13 repelling beads joined by 20 springs

Classical beads a to m move in three dimensions. Each of the springs ab, ac, ak, bc, bd, bm, de, df, ef, eg, em, gh, gi, hi, hj, hm, jk, jl, kl, km has the energy r²/2, and each of the 78 pairs of beads adds 1/r³, r being their distance. Springs can cross. Enclose the lowest energy E₀.

Bounds are rounded outwards (lower ones down, upper ones up), the best c down, and energies in other dimensions up. Gaps come from the printed bounds.

For any w > 0, 1/r³ ≥ m(w) − wr²/2 with m = (5/2)(w/3)^(3/5), and equality at w = 3/r⁵. Giving each pair a weight w leaves Σ m(w) plus a quadratic form in the positions, with the matrix Ω = L − L(w), where L is the springs' graph Laplacian and L(w) that of the weights. So Ω ⪰ 0 proves E₀ ≥ Σ m(w).

Equal weights. The degrees are 3, 4, 2, 3, 4, 2, 3, 4, 2, 3, 4, 2, 4, and det(λ − L) = λ(λ³ − 9λ² + 22λ − 11)²(λ³ − 9λ² + 24λ − 17)(λ³ − 13λ² + 52λ − 65). Its lowest nonzero root, 0.6699, must cover the eigenvalue 13w of L(w), so w = 0.05153 (rounded down) and E₀ ≥ 17.02.

Paths. There are 20, 26, 24, 8 pairs at graph distances D = 1, 2, 3, 4. Try w = c/D⁵. By Cauchy–Schwarz a pair's r² is at most D times the sum of r² along a shortest path, so it loads each spring there by c/D⁴, shared equally among such paths. The loads, divided by c, are
bm em hm km: 1 + 4/16 + (17/3)/81 + 3/256 = 1.3317
ak bd eg hj: 1 + 4/16 + (25/6)/81 + (5/3)/256 = 1.308
bc ef hi kl: 1 + 2/16 + 3/81 + 2/256 = 1.1698
ab de gh jk: 1 + 2/16 + (19/6)/81 + (4/3)/256 = 1.1693
ac df gi jl: 1 + 1/16 + 2/81 = 1.0872
Loads up to 1 keep Ω ⪰ 0, so c ≈ 0.7509. The unrounded c gives m ≈ 1.0890, 0.1361, 0.0403, 0.0170 and E₀ ≥ 26.42. Testing Ω directly allows c = 0.835, for 28.16.

Free weights. E is convex in the Gram matrix of the beads, so its minimum in 12 dimensions is easy to find, and its unrounded distances give the best w, here rounded down.
pairs | D | r | w | m
ab de gh jk | 1 | 1.303 | 0.798 | 1.1295
ac df gi jl | 1 | 1.258 | 0.951 | 1.2548
ak bd eg hj | 1 | 1.351 | 0.665 | 1.0124
bc ef hi kl | 1 | 1.300 | 0.809 | 1.1388
bm em hm km | 1 | 1.396 | 0.566 | 0.9191
ad aj dg gj | 2 | 2.651 | 0.0229 | 0.1341
al cd fg ij | 2 | 2.385 | 0.0388 | 0.1841
am dm gm jm | 2 | 1.874 | 0.129 | 0.3785
be bk eh hk | 2 | 1.974 | 0.1 | 0.3248
bf ck ei hl | 2 | 2.557 | 0.0274 | 0.1494
bh ek | 2 | 2.791 | 0.0177 | 0.1149
cm fm im lm | 2 | 2.576 | 0.0264 | 0.1461
ae bj dh gk | 3 | 3.016 | 0.012 | 0.0910
af cj di gl | 3 | 3.822 | 0.00367 | 0.0447
ah bg dk ej | 3 | 3.037 | 0.0116 | 0.0892
bi ch el fk | 3 | 3.934 | 0.00318 | 0.0410
bl ce fh ik | 3 | 3.260 | 0.00815 | 0.0722
cf cl fi il | 3 | 3.643 | 0.00467 | 0.0517
ag dj | 4 | 3.749 | 0.00405 | 0.0474
ai cg dl fj | 4 | 4.326 | 0.00198 | 0.0309
ci fl | 4 | 5.151 | 0.000826 | 0.0183
Ω has the diagonal 0.339, 0.882, 0.12, 0.339, 0.882, 0.12, 0.339, 0.882, 0.12, 0.339, 0.882, 0.12, 1.114, and exact elimination finds only the positive pivots 0.339, 0.762, 0.05, 0.150, 0.743, 0.04, 0.132, 0.715, 0.04, 0.04, 0.09, 0.003. So E₀ ≥ 29.130. Weights of 14 digits (0.02 s) give 29.147360, and with the best of 150 descents in 3D,
29.147360 ≤ E₀ ≤ 29.147361.

Relative to the upper bound, the gap is 42% with equal weights, 9.4% with paths, 3.4% with the best c and under 0.0001% with free weights. The relaxed optimum spans 2 dimensions (numerically), with Σx² = 24.2, 24.2 along its principal axes. In a ground state the form ½ Σ Ω_ij x_i·x_j of the 14-digit weights can't exceed their gap, 1×10⁻⁶. Past its lowest 3, the eigenvalues of that Ω exceed 0.028, so the squared distances from a plane sum to at most 8×10⁻⁵. In 1D the best found is 72.390.